Casimir bounds for Cr₆ as a doubly bridged pair of triangles

All 6 sites are Cr³⁺ (s = 3/2). H = Σ J Sᵢ·Sⱼ over 8 bonds (model values, cm⁻¹):
J = 20 on 2–3, 4–5
J = 10 on 1–2, 1–3, 4–6, 5–6
J = 8 on 2–5, 3–4
Bound E₀, the lowest of its 4096 energies, by splitting H into solvable pieces.

Bounds are rounded outwards (lower ones down, upper ones up). Gaps, the slack and its shares come from the printed numbers.

If H is a sum of pieces, E₀ is at least the sum of their lowest eigenvalues. S(A) sums the spins on the sites A, so S(A)² = Σ s(s+1) + 2Σ Sᵢ·Sⱼ. Two such spins of sizes a and b, coupled to c (written a ⊗ b → c), have S(A)·S(B) = [c(c+1) − a(a+1) − b(b+1)]/2. Images are under the 4 symmetries generated by (2 3)(4 5) and (1 6)(2 4)(3 5).

Minimizing each bond, E₀ ≥ −4×10×(3/2)×(3/2 + 1) − 2×20×(3/2)×(3/2 + 1) − 2×8×(3/2)×(3/2 + 1) = −360. That would need S₂·S(1,3,5) = −3×3.75 = −11.25, below its minimum −8.25.

A star is a site with some of its neighbours. A linear program shares the couplings among stars:
  4 S₂·S(1,3,5) ≥ −4×(3/2)×(9/2 + 1) = −33; likewise S₃·S(1,2,4), S₄·S(3,5,6) and S₅·S(2,4,6)
  6 S₂·S(1,3) ≥ −6×(3/2)×(3 + 1) = −36; likewise S₃·S(1,2), S₄·S(5,6) and S₅·S(4,6)
Pairs in several pieces get their full J: 6 + 4 = 10 on 1–2; 2×6 + 2×4 = 20 on 2–3; 2×4 = 8 on 2–5 (and pairs equivalent by symmetry). So E₀ ≥ −4×33 − 4×36 = −276. No weights do better: ⟨Sᵢ·Sⱼ⟩ = −2.25 on 1–2, 1–3, 2–5, 3–4, 4–6, 5–6; −3.75 on 2–3, 4–5 obeys all such inequalities at this energy. But it makes S(1,2,3)² = 11.25 + 2×(−2×2.25 − 3.75) = −5.25, below its minimum 0.75.

Adding triangles:
  5 S(1,2,3)² ≥ 5×(1/2)×(3/2) = 3.75; likewise S(4,5,6)²
  4 S₂·S(3,5) ≥ −4×(3/2)×(3 + 1) = −24; likewise S₃·S(2,4), S₄·S(3,5) and S₅·S(2,4)
  2 S₂·S₃ ≥ −2×(3/2)×(3/2 + 1) = −7.5; likewise S₄·S₅
Pairs in several pieces get their full J: 10 + 2×4 + 2 = 20 on 2–3; 2×4 = 8 on 2–5 (and pairs equivalent by symmetry). Subtract the squares' s(s+1) terms, 30×3.75 = 112.5. So E₀ ≥ 2×3.75 − 4×24 − 2×7.5 − 112.5 = −216. Bicliques such as S(2,4)·S(3,5) gain nothing.

S(A)², S(B)² and S(A)·S(B) commute, so mixed pieces are solvable too, bonded or not:
  4 S₂·S(1,3,5) + (6/7) S(1,3,5)² is least at 3/2 ⊗ 7/2 → 2: 4×(−27/4) + (6/7)×(63/4) = −27/2 [4 images]
  4 S₁·S(2,3) + 5 S(2,3)² is least at 3/2 ⊗ 1 → 1/2: 4×(−5/2) + 5×2 = 0 [2 images]
  −(4/3) S₁·S(4,5) + S(4,5)² is least at 3/2 ⊗ 1 → 5/2: −(4/3)×(3/2) + 2 = 0 [2 images]
  −(8/21) S₂·S(4,6) + (1/7) S(4,6)² is least at 3/2 ⊗ 2 → 7/2: −(8/21)×3 + (1/7)×6 = −2/7 [4 images]
  −(8/3) S₂·S₄ ≥ −(8/3)×(3/2)×(3/2) = −6; likewise S₃·S₅
Pairs in several pieces get their full J: 2×4 + 12/7 + 2/7 = 10 on 1–2; 12/7 − 8/21 − 4/3 = 0 on 1–4; 10 + 2×4 + 2 = 20 on 2–3; 2×12/7 − 2×8/21 − 8/3 = 0 on 2–4; 2×4 = 8 on 2–5 (and pairs equivalent by symmetry). Subtract the squares' s(s+1) terms, (248/7)×(15/4) = 930/7. So E₀ ≥ −4×27/2 − 4×2/7 − 2×6 − 930/7 = −200.

Any state's mean energy bounds E₀ from above. A collinear state with 2, 4 down frustrates 1–3, 5–6 and gives −2×45 − 2×22.5 − 2×18 + 2×22.5 = −126. In a coupled state Sᵢ acts as gᵢS(A) (projection theorem), with g = 1 at first. Joining A to B adds the energy K times the product S(A)·S(B), where K = Σ J gᵢgⱼ over the bonds between them:
  Align S(1,6) to 3: g = 1/2.
  Align S(2,4) to 3: g = 1/2.
  Align S(3,5) to 3: g = 1/2.
  S(2,4) with S(3,5), 3 ⊗ 3 → 1: product (2 − 12 − 12)/2 = −11, K = 2×20×(1/2)×(1/2) + 2×8×(1/2)×(1/2) = 14, energy −154; g scales by 1/2 and 1/2.
  S(1,6) with S(2,3,4,5), 3 ⊗ 1 → 2: product (6 − 12 − 2)/2 = −4, K = 4×10×(1/4)×(1/2) = 5, energy −20.
So E₀ ≤ −154 − 20 = −174, with S = 2.

method | certified E₀ | relative gap to −185.66
8 bonds | ≥ −360.00 | 94%
+ 18 stars | ≥ −276.00 | 49%
+ 2 triangles | ≥ −216.00 | 16%
+ 1 biclique | ≥ −216.00 | 16%
14 pieces as above | ≥ −200.00 | 7.7%
SDP, ⟨O†O⟩ ≥ 0 for O linear in the spins (6 moments, <0.1 s) | ≥ −228.76 | 23%
SDP, O quadratic (45 moments, <0.1 s) | ≥ −190.18 | 2.4%
collinear | ≤ −126.00 | 32%
coupled | ≤ −174.00 | 6.3%
diagonalization (blocks ≤ 120, <0.1 s) | −185.67 to −185.66 | 0

Uncertified ⟨Sᵢ·Sⱼ⟩, averaged over images, in the ground state (coupled state in brackets): −0.84 (−0.50) on 1–2, −2.84 (−2.75) on 2–3, −2.40 (−2.75) on 2–5. The last split's slack, −185.66 + 200 = 14.34, divides among its pieces by how far their means in that state (from unrounded correlations) exceed their minima:
piece | mean | minimum | share with images
4 S₂·S(1,3,5) + (6/7) S(1,3,5)² | −12.13 | −13.5 | 38%
4 S₁·S(2,3) + 5 S(2,3)² | 2.38 | 0 | 33%
−(8/3) S₂·S₄ | −4.78 | −6 | 17%
−(8/21) S₂·S(4,6) + (1/7) S(4,6)² | −0.06 | −2/7 | 6%
−(4/3) S₁·S(4,5) + S(4,5)² | 0.38 | 0 | 5%
Rounding makes the shares total 99%.

Diagonalization finds S = 0 for the ground state, not the coupled state's 2. It puts other total spins, led by 1, above −183.95, so at least 1.71 cm⁻¹ higher.